Bounds on the magnetization of the Hubbard model on the two-leg ladder with flux π at n = 1

Spin-½ electrons move on an infinite one-dimensional lattice with sites A and B in each cell. Each cell's bonds, with the far end's cell offset in brackets, are of two types:
  α: A–A(1), with t = 1; B–B(1), with t = −1
  β (rungs): A–B, with t = 1
Each site has three bonds.

  H = −Σ_bonds t T_ij + Σ_sites (U/2) q_i²,

with T_ij = Σ_σ (c†_iσ c_jσ + h.c.) and q_i = n_i − 1. Here U = 12. There is n = 1 electron per site. Let m be twice the total Sᶻ per site, and e(m) the lowest energy per site at that m. How large can m be in a ground state, with and without a field term −b m?

Bounds are rounded outwards (lower ones down, upper ones up), the lines' intercepts down and trial values Φ up; a tiny safety margin can shift even round values. Percentages come from the printed numbers, and the percentage of saturation is rounded up.

Lower bounds come from Anderson's argument. In a symmetry-averaged state equivalent terms have equal means, so one cell of H − 2bSᶻ has the same mean as any cluster operator h with the same total coefficient for each type of term. That mean is at least the lowest level of h over all particle numbers. All sites are equivalent. Symmetries may change signs of c, so within a type a hopping on a bond of opposite t counts with a minus sign. The coefficients are optimized on the sites A0 A1 B1 A2, and then on A0 B0 A1 B1 A2 B2 A3, there with T_ij and S_i·S_j allowed on further pairs (S_i the spin at i), in 5 s a point. Sites are named by position, so B1 is site B of cell 1. Upper bounds are from matrix-product states of bond dimension up to 56. The gap between the two is given relative to the energy 0.3214 that the lowest trial state gains over uncorrelated sites, filled at random so as to minimize just the on-site terms. These have energy 0.

At m = 1/4, with sites numbered from 1 as listed, the coefficients on four sites, at b = 0.19, round to
  h = −2(T_12 + T_24)/2 − T_23 + 1.3(q_1² + q_4²)/2 + 10.05 q_2² + 0.65 q_3² − 0.16(Sᶻ_1 + Sᶻ_4)/2 − 0.52 Sᶻ_2 − 0.08 Sᶻ_3.
With 0, 1, 2, … electrons the lowest levels are about 12.00, 1.39, 0.20, −0.37, −0.878, −0.37, 0.20, 1.39, 12.00. The proved minimum gives e ≥ [−0.8780 + 0.19 × 0.5]/2 = −0.3915. A separate certificate, not shown, has less rounded coefficients, and its own minimum over all particle numbers gives −0.3913.

At m = 3/4, the coefficients on four sites, at b = 0.65, round to
  h = −2(T_12 + T_24)/2 − T_23 + 1.57(q_1² + q_4²)/2 + 9.65 q_2² + 0.78 q_3² − 0.87(Sᶻ_1 + Sᶻ_4)/2 − 1.3 Sᶻ_2 − 0.43 Sᶻ_3.
The levels are about 12.00, 1.39, 0.33, −0.61, −1.300, −0.61, 0.33, 1.39, 12.00. The proved minimum gives e ≥ [−1.3001 + 0.65 × 1.5]/2 ≥ −0.1626. A separate certificate with less rounded coefficients gives −0.1616.

The table's other lower bounds, including all those on 7 sites, come from separate certificates that are not shown. Unless stated otherwise, what follows uses the better lower bound in each row. Full polarization is m = 1. Each certificate holds at every m, as a line of slope b below e(m).
m | lower bound, 4 sites | lower bound, 7 sites | upper bound | gap | the better bound's line
0 | −0.4143 | −0.3445 | −0.3214 | 7.2% | −0.3445
1/4 | −0.3913 | −0.3098 | −0.2813 | 8.9% | −0.3746 + 0.259m
1/3 | −0.3732 | −0.2872 | −0.2612 | 8.1% | −0.3819 + 0.284m
1/2 | −0.3229 | −0.2306 | −0.2109 | 6.1% | −0.4281 + 0.395m
2/3 | −0.2154 | −0.1629 | −0.1489 | 4.4% | −0.4423 + 0.419m
3/4 | −0.1616 | −0.1247 | −0.1142 | 3.3% | −0.4982 + 0.498m
The fully polarized state is a single product state, with e(1) = 0 exactly.

Without a field, no line may lie above a trial energy at the ground state's m. Here the state with m = 0 reaches −0.3214, so m ≤ (−0.3214 + 0.3746)/0.259 ≤ 0.21. That is 21% of saturation at most. The lattice is bipartite with equal sublattices and half filled, so by Lieb's theorem finite periodic samples of even length have singlet ground states. By convexity and spin reversal e(0) is the minimum, so full polarization costs at least 0.0000 + 0.3214 = 0.3214 and at most 0.0000 + 0.3445 = 0.3445 per site. To beat the state with m = 3/4, saturation needs b ≥ (0.0000 + 0.1142)/0.25 ≥ 0.456.

In a field, m minimizes e − bm. A line a + sm and a trial value Φ of e − bm then require a + (s − b)m ≤ Φ.
  At b = 0.1 the state with m = 0 reaches −0.3214, so m ≤ (−0.3214 + 0.3819)/(0.284 − 0.1) ≤ 0.33.
  At b = 0.2 the state with m = 1/4 reaches −0.3313, so m ≤ (−0.3313 + 0.4281)/(0.395 − 0.2) ≤ 0.50.
  At b = 0.3 the state with m = 1/3 reaches −0.3612, so m ≥ (−0.3612 + 0.3445)/(0 − 0.3) ≥ 0.05 and m ≤ (−0.3612 + 0.4423)/(0.419 − 0.3) ≤ 0.69.
  At b = 0.4 the state with m = 2/3 reaches −0.4155, so m ≥ (−0.4155 + 0.3746)/(0.259 − 0.4) ≥ 0.29 and m ≤ (−0.4155 + 0.4982)/(0.498 − 0.4) ≤ 0.85.

Convexity also brackets the field that holds a given m between chords:
  m = 1/4: b ≥ (−0.3098 + 0.3214)/0.25 ≥ 0.04 and b ≤ (−0.1489 + 0.3098)/(5/12) ≤ 0.39
  m = 1/3: b ≥ (−0.2872 + 0.3214)/(1/3) ≥ 0.10 and b ≤ (−0.1489 + 0.2872)/(1/3) ≤ 0.42
  m = 1/2: b ≥ (−0.2306 + 0.2813)/0.25 ≥ 0.20 and b ≤ (0.0000 + 0.2306)/0.5 ≤ 0.47
  m = 2/3: b ≥ (−0.1629 + 0.2612)/(1/3) ≥ 0.29 and b ≤ (0.0000 + 0.1629)/(1/3) ≤ 0.49
  m = 3/4: b ≥ (−0.1247 + 0.2109)/0.25 ≥ 0.34 and b ≤ (0.0000 + 0.1247)/0.25 ≤ 0.50